Cutting a seven-site cluster with 12 bonds into fragments: lower bounds in the Hubbard model

The seven sites have one orbital each, and the 12 bonds are 1–2–…–7, 1–7, 2–4, 2–6, 3–6, 3–7 and 4–7. The Hamiltonian is H = −Σ tᵢⱼhᵢⱼ + U Σ nᵢ↑nᵢ↓, where hᵢⱼ = Σσ (c†ᵢσ cⱼσ + h.c.) hops along a bond. The hopping tᵢⱼ is 1.5 on 1–2, 1–7, 4–5 and 5–6, and 1 on the other bonds, with U = 12.

We bound E₀, the lowest energy of this finite lattice model with seven electrons, using interacting pieces of at most six sites.

Bounds are rounded outwards (lower ones down, upper ones up, after a tiny safety margin that can shift even round values), unless marked “about”. Gaps and percentages come from the printed numbers.

From above, the best determinant found gives −2.412 and a Lanczos vector of spin 1/2 over 1225 determinants gives E₀ ≤ −3.072, with a hopping energy of −5.63. For a lower bound, put xᵢ = nᵢ − 1 and qᵢ = xᵢ²/2. Since Σxᵢ = 0, the on-site terms equal 12Σqᵢ, and any multiple μΣxᵢ can be subtracted. If H is cut into pieces, E₀ is at least the sum of their lowest eigenvalues, each taken over all electron numbers N and spins S (Anderson's bound).

Start with the triangles and squares. Each term is shared equally among those of the 11 pieces that contain it. Here μ = 0. Like pieces share a row.

piece | how many | N, S | energy ≥
−(1/2)(h₁₂ + h₁₇) − (1/3)(h₂₃ + h₃₇) + 4q₁ + (12/7)(q₂ + q₇) + 2q₃ | 2 | 4, 0 | −0.713
−(1/2)(h₁₂ + h₁₇) − (1/4)(h₂₄ + h₄₇) + 4q₁ + (12/7)(q₂ + q₄ + q₇) | 4 | 4, 0 | −0.623
−(1/3)(h₂₃ + h₃₄) − (1/4)h₂₄ + (12/7)(q₂ + q₄) + 2q₃ | 4 | 3, 1/2 | −0.326
−(1/4)(h₂₄ + h₂₆ + h₄₇ + h₆₇) + (12/7)(q₂ + q₄ + q₆ + q₇) | 1 | 4, 0 | −0.372

So E₀ ≥ −2×0.713 − 4×0.623 − 4×0.326 − 0.372 = −5.594. The pieces' ground states disagree: ⟨h₂₄⟩ is 0.03 in {2, 3, 4} but 0.65 in {2, 4, 6, 7} (the symmetry-averaged trial state has 0.29), and ⟨q₃⟩ is 0.046 in {1, 2, 3, 7} but 0.069 in {3, 6, 7} (the trial state has 0.015). Moving a little of a term to the piece where it contributes the higher energy raises the sum.

The next table tunes the shares, then adds a free-electron piece that spans the whole graph (its minimum is −Σ|one-electron levels|), and then lets overlapping pieces trade terms Sᵢ·Sⱼ, xᵢxⱼ and longer hops that cancel in the sum. Each entry has its own tuned μ.

pieces | how many | sites in each | equal | tuned | free piece | trades | gap/hopping energy | seconds
bonds | 12 | 2 | −14.001 | −14.001 | −8.236 | −8.236 | 92% | 0.2
stars (a site and its neighbours) | 7 | 3–5 | −5.812 | −4.152 | −4.152 | −4.029 | 17% | 1.5
connected triples | 24 | 3 | −8.241 | −6.046 | −5.889 | −5.696 | 47% | 0.9
triangles and squares | 11 | 3–4 | −5.588 | −5.189 | −5.189 | −4.993 | 34% | 0.7
connected sets of four | 27 | 4 | −6.494 | −4.629 | −4.629 | −4.379 | 23% | 2.1
fused triangles and squares (joined in pairs where they share two or more sites) | 3 | 6 | −3.732 | −3.204 | −3.204 | −3.185 | 2.0% | 12

For the fused triangles and squares, the three steps remove 80%, 0% and 3% of the equal shares' gap. Without the free piece, the tuned bonds do worse than simply dropping U, which gives about −10.85.

Here is a whole certificate on the fused triangles and squares, with the shares from the column “tuned” rounded. Here μ = −0.48. Copies are images under the symmetries of H. A piece's slack is its mean in the symmetry-averaged trial state less its bound.

piece | copies | N, S | energy ≥ | slack
−1.5(h₁₂ + h₁₇) − 0.69(h₂₃ + h₃₇) − 0.5(h₂₄ + h₂₆ + h₄₇ + h₆₇) − 0.31(h₃₄ + h₃₆) + 11.98q₁ + 11.73(q₂ + q₇) + 6q₃ + 0.26(q₄ + q₆) + 0.48x₁ + 0.45(x₂ + x₇) + 0.24x₃ + 0.03(x₄ + x₆) | 2 | 6, 0 | −1.604 | 0.066
0.02(q₁ + q₅) + 0.01(q₂ + q₄ + q₆ + q₇) | 1 | 6, several spins | −0.001 | 0.004

So E₀ ≥ −2×1.604 − 0.001 = −3.209. The slacks of all copies add up to 0.136, which is this certificate's gap up to rounding, and 97% of that lies in the piece on {1, 2, 3, 4, 6, 7} and its image. The best entry in the table of all the cuts gives −3.185 ≤ E₀ ≤ −3.072.